Error bounds on the π population of C12 in dibenzo-p-dioxin

Dibenzo-p-dioxin, C₁₂H₈O₂, has the SMILES c1ccc2c(c1)Oc1ccccc1O2, whose order numbers its heavy atoms. It is held planar, with these (y, z) in Å and their images under y → −y and z → −z: C1 (0.70, 3.59), C3 (−1.40, 2.38), C4 (−0.70, 1.17), O7 (1.43, 0). Hydrogens lie on the outer bisectors, with C–H = 1.09 Å. Ĥ is the Coulomb Hamiltonian of 16 π electrons (80 more are frozen) in 11 orbitals: π₁² π₂² π₃² π₄² π₅² π₆² π₇² π₈² of Hartree–Fock (RHF) in 6-31G, and the lowest 3 of the 6 virtual π combinations closest to the STO-3G space. Its rounded integrals define a finite-basis problem, not the continuum one. Energies are in mEh, with totals counted from E(RHF) = −608.546 Eh. The Fock levels are π₁ −667 (26% each on O14 and O7), π₂ −600 (41% each on O14 and O7), π₃ −525, π₄ −471, π₅ −357, π₆ −356, π₇ −329, π₈ −294 (14% each on O14 and O7), π₉ 194, π₁₀ 213 and π₁₁ 220. Percentages are uncertified weights of orbitals on atoms and, below, of vectors in excitations i → a of the RHF determinant (only the largest are listed).

ψ is the lowest of 2335 ¹Ag states (in D₂h), and A is the π population of C12, the number of electrons in its atomic orbital, averaged over its D₂h images. Operators are projected on these states. Atomic orbitals are the valence STO-3G functions, projected on all valence π orbitals, inactive ones included, and Löwdin-orthogonalized. Enclose ⟨A⟩ in ψ from the means E, a and standard deviations σ, Δ of Ĥ, A in trial states φ: the normalized Møller–Plesset wavefunctions through a given order. A sharp floor under the second level may be used. Bounds are rounded outwards. Widths are taken from the printed bounds; other table entries, intermediate steps and diagnostics use unrounded values.

As an exception, ratios quoted in the text come from the printed numbers. Bounds on sin θ and the margin after ± are rounded up, and the worst-case cos θ down.

The one-electron matrix of A has the rounded eigenvalues 0 (×7), 0.165, 0.172, 0.25 (×2). Filling the unrounded ones from either end with 8 pairs gives A₋ = 0.33 ≤ A ≤ A₊ = 1.68. Shell by shell, RHF gives 2×0.0128 (π₁) + 2×0.0058 (π₂) + 2×0.0813 (π₃) + 2×0.0715 (π₄) + 2×0.0008 (π₅) + 2×0.1642 (π₆) + 2×0.1666 (π₇) + 2×0.0054 (π₈) ≈ 1.017. The determinant's Δ² = 2×0.117² (π₃ → π₁₀) + 2×0.107² (π₄ → π₁₁) + 2×0.0453² (π₁ → π₁₁) + 2×0.0295² (π₈ → π₁₁) + … ≈ 0.238², and its σ² = 204² is 16% π₆ π₇ → π₁₀ π₁₁, 8.0% π₅ π₆ → π₉ π₁₀ and 6.7% π₆ π₈ → π₉ π₁₁. The second ¹Ag level (48% π₈ → π₁₁), rounded down, is β = 256. A verified Cholesky factorization of Ĥ − β plus a rank-one term proves that only ψ lies below it (this step needs the whole matrix, and is not timed below).

Write ψ = φ cos θ + χ sin θ, with χ ⊥ φ. Any admixture of levels above β adds to the spread of φ's energy, so (Temple, Eckart) tan θ ≤ σ/(β − E), which for order 1 is 68.26/(256 + 43.3): at worst, sin θ = 0.2224 and cos θ = 0.9749. If B ⪰ 0 has mean b in φ, Cauchy–Schwarz gives ⟨B⟩ ≥ ⟨ψ|B|φ⟩²/b ≥ (b cos θ − Δ sin θ)²/b for a positive bracket (Weinhold). Here a = 1.018 and Δ = 0.2298. For B = A − 0.33 the bracket is 0.688×0.9749 − 0.2298×0.2224 = 0.620, so ⟨A⟩ ≥ 0.33 + 0.620²/0.688 ≈ 0.88. For B = 1.68 − A the bracket is 0.662×0.9749 − 0.2298×0.2224 = 0.594, so ⟨A⟩ ≤ 1.68 − 0.594²/0.662 ≈ 1.15. Without Δ, the bound a ± (A₊ − A₋) sin θ = 1.018 ± 0.301 is 2.2 times as wide.

The same steps for each trial state, with the milliseconds taken to find it, give:
φ | dimension | ms | E | σ | a | Δ | sin θ ≤ | lower | upper
RHF | 1 | <0.1 | 0.0 | 204 | 1.017 | 0.238 | 0.623 | 0.55 | 1.48
order 1 | 92 | 4 | −43.3 | 68.3 | 1.018 | 0.230 | 0.223 | 0.88 | 1.15
order 2 | 1261 | 8 | −48.0 | 29.1 | 1.019 | 0.228 | 0.0954 | 0.969 | 1.068
order 3 | 2335 | 12 | −48.9 | 13.1 | 1.018 | 0.228 | 0.0429 | 0.997 | 1.039
order 4 | 2335 | 16 | −49.1 | 6.00 | 1.017 | 0.228 | 0.0197 | 1.007 | 1.027
order 6 | 2335 | 24 | −49.1 | 1.28 | 1.0161 | 0.227 | 0.00421 | 1.0141 | 1.0181
order 8 | 2335 | 32 | −49.1 | 0.273 | 1.01588 | 0.227 | 0.000894 | 1.01547 | 1.01629

The RHF value, 1.016889, is first excluded by order 8, and that proves that correlation in this space lowers ⟨A⟩ by 0.00059 to 0.00142. The width at order 8 is 77% of 0.00107, the distance from RHF's 1.01689 to the uncertified true 1.01582.

Diagonalization (uncertified) gives E₀ = −49.09 and ⟨A⟩ = 1.015822, and locates the slack. For some of the trial states, the table compares the bound on sin θ that an exact E₀ would allow with the true value, and then shows what the error χ is made of and how much it changes ⟨A⟩:
φ | E − E₀ | Eckart's √((E − E₀)/(β − E₀)) | true sin θ | χ | unsigned cosine of χ and (A − a)φ | linear term, sin 2θ ⟨χ, Aφ⟩ | ⟨A⟩ − a
order 1 | 5.8 | 0.14 | 0.091 | 80% doubles | 0.051 | −0.0021 | −0.0022
order 2 | 1.1 | 0.060 | 0.040 | 72% doubles | 0.15 | −0.0027 | −0.0027
order 3 | 0.21 | 0.027 | 0.018 | 64% doubles | 0.24 | −0.0020 | −0.0020
order 4 | 0.044 | 0.012 | 0.0080 | 56% doubles | 0.32 | −0.0012 | −0.0012
order 6 | 0.0018 | 0.0025 | 0.0016 | 40% doubles | 0.40 | −0.00029 | −0.00029

At order 2, the bound on sin θ is 2.4 times the truth: it allows for an error only 305 above E₀, while the root-mean-square excitation is 735. For order 2, (A − a)φ is 95% singles and χ mainly doubles, and taking the two as parallel overstates the linear term 6.7-fold.

With order 8's sin θ ≤ 0.000894, the same quantity at some other places (* averaged over equivalent places) is bounded too:
place | range | RHF | a | Δ | lower | upper
C1* | [0.09, 1.4] | 1.0052 | 1.00580 | 0.188 | 1.00546 | 1.00614
C4* | [0.11, 1.49] | 1.0467 | 1.04737 | 0.192 | 1.04702 | 1.04772
O7* | [0, 1.9] | 1.8623 | 1.86189 | 0.118 | 1.86168 | 1.86211

This proves the order C1 < C12 < C4 < O7.